Band bottom of a hexagonal array of antidots with space group P6/mmm

A particle in the infinite continuum has H = −∇²/(4π²) + V. The cell is spanned by two unit vectors 120° apart and a perpendicular one of length 1.6. With centres in fractional coordinates, V = 8 in balls of radius 0.17 centred at (1/3, 2/3, 1/2) and (2/3, 1/3, 1/2); V = 8 in balls of radius 0.24 centred at (1/3, 2/3, 0) and (2/3, 1/3, 0); and V = 0 elsewhere. Bound its least energy E₀.

Bounds are rounded outwards (lower ones down, upper ones up), and each term in a sum's upper bound is rounded up. Percentage widths come from the printed numbers.

The balls fill f = 2×(4π/3)×0.17³/(1.6×√3/2) ≈ 0.029704 and 2×(4π/3)×0.24³/(1.6×√3/2) ≈ 0.08358 of the cell. So ⟨V⟩ ≈ 0.90627, its variance is σ² ≈ 6.4288, and 0 ≤ E₀ ≤ 0.907. Wave vectors are listed in the reciprocal basis, so exp(2πi G·r) is periodic for integers G = (h, j, l), and |G|² = (4/3)[h² + hj + j² + (75/256)l²]. The ground state is periodic, and every wave but the constant has kinetic energy t = |G|² ≥ 0.390625. Temple's bound fails, since 0.390625 doesn't exceed ⟨V⟩. Capping all those t at 0.390625 lowers H to 0.390625 + V minus 0.390625 times the projector on the constant. So E is a lower bound if 0.390625 + V − E is positive, with harmonic mean at least 0.390625. At E = 0.042 that mean is 1/(0.029704/8.348625 + 0.08358/8.348625 + 0.886716/0.348625) ≈ 0.3911.

The Fourier coefficients are V(G) = Σ V f F S, where F = 3(sin x − x cos x)/x³ at x = 2π|G| × radius, and S is the mean of exp(−2πi G·r) over the centres. Let w sum |V(G)|² over a set of equivalent G, so that by Parseval the w total σ². Off the constant, H ≥ t, so by the Schur complement any E below 0.390625 with Σ w/(t − E) ≤ ⟨V⟩ − E is a lower bound. Try E = −0.909, with F and w calculated from unrounded values:

G | count | t | x | F | S | w | w/(t + 0.909) ≤
(0, 0, 1) | 2 | 25/64 | 0.67, 0.94 | 0.956, 0.914 | −1, 1 | 0.2947 | 0.2268
(1, 0, 0) | 6 | 4/3 | 1.23, 1.74 | 0.856, 0.728 | −0.5, −0.5 | 0.7143 | 0.3186
(0, 0, 2) | 2 | 1.5625 | 1.34, 1.88 | 0.833, 0.687 | 1, 1 | 0.8638 | 0.3496
(1, 0, 1) | 12 | 331/192 | 1.40, 1.98 | 0.817, 0.659 | 0.5, −0.5 | 0.1824 | 0.0693
(1, 0, 2) | 12 | 139/48 | 1.82, 2.57 | 0.706, 0.479 | −0.5, −0.5 | 0.7144 | 0.1878
(0, 0, 3) | 2 | 225/64 | 2.00, 2.83 | 0.652, 0.398 | −1, 1 | 0.0247 | 0.0056
(1, 1, 0) | 6 | 4 | 2.14, 3.02 | 0.612, 0.341 | 1, 1 | 0.8366 | 0.1705
(1, 1, 1) | 12 | 281/64 | 2.24, 3.16 | 0.581, 0.299 | −1, 1 | 0.0457 | 0.0087

The remaining 2.752, or 43% of σ², has t ≥ 931/192 and adds at most 0.4780. The total, 1.8149, is under ⟨V⟩ − E ≥ 1.8152, so E₀ ≥ −0.909, which is worse than 0.042, and even than min V.

Now keep all waves below t = Λ, and write [g] for a function's matrix in them. Schur's bound subtracts ([V²] − [V]²)/(Λ − E) from [V]. Capping the kinetic energy at Λ replaces [V] by [1/(Λ + V − E)]⁻¹ − Λ + E, since a positive g is at least [1/g]⁻¹. Either way, E is a lower bound if t plus that matrix has no eigenvalue below E.

waves | Λ | Ritz (upper) | Schur | capped | width/(⟨V⟩ − E₀) | time
1 | 0.391 | 0.91 | −1.91 | 0.04 | 132% | 4 ms
23 | 2.90 | 0.33 | −0.65 | 0.18 | 23% | 6 ms
43 | 4.39 | 0.276 | 0.005 | 0.206 | 11% | 8 ms
135 | 8.85 | 0.258 | 0.206 | 0.228 | 4.6% | 27 ms
391 | 52/3 | 0.252 | 0.233 | 0.238 | 2.1% | 0.2 s
989 | 31.1 | 0.2493 | 0.2422 | 0.2432 | 0.93% | 2.0 s

So 0.2432 ≤ E₀ ≤ 0.2493. The table's percentages take ⟨V⟩ − E₀ as 0.65697. From 135 waves on, the width falls about as Λ^−1.3. The Ritz state has kinetic energy 0.17, and 0.58% and 0.41% of its weight in the two sets of balls, which fill 3.0% and 8.4%.

Second-order perturbation theory has Σw/t ≈ 0.7544 + 0.5357 + 0.5528 + 0.1058 + 0.2467 + 0.0070 + 0.2092 + 0.0104, plus at most 0.5676. Its energy, in [−2.084, −1.515], is provably too low.

At other strengths:

V scaled by | ⟨V⟩ | capped, one wave | E₀ from 391 waves
−1 | −0.906 | −7.656 | [−5.37, −5.24]
0.25 | 0.227 | 0.037 | [0.1310, 0.1333]
1 | 0.906 | 0.042 | [0.238, 0.252]
4 | 3.625 | 0.043 | [0.307, 0.354]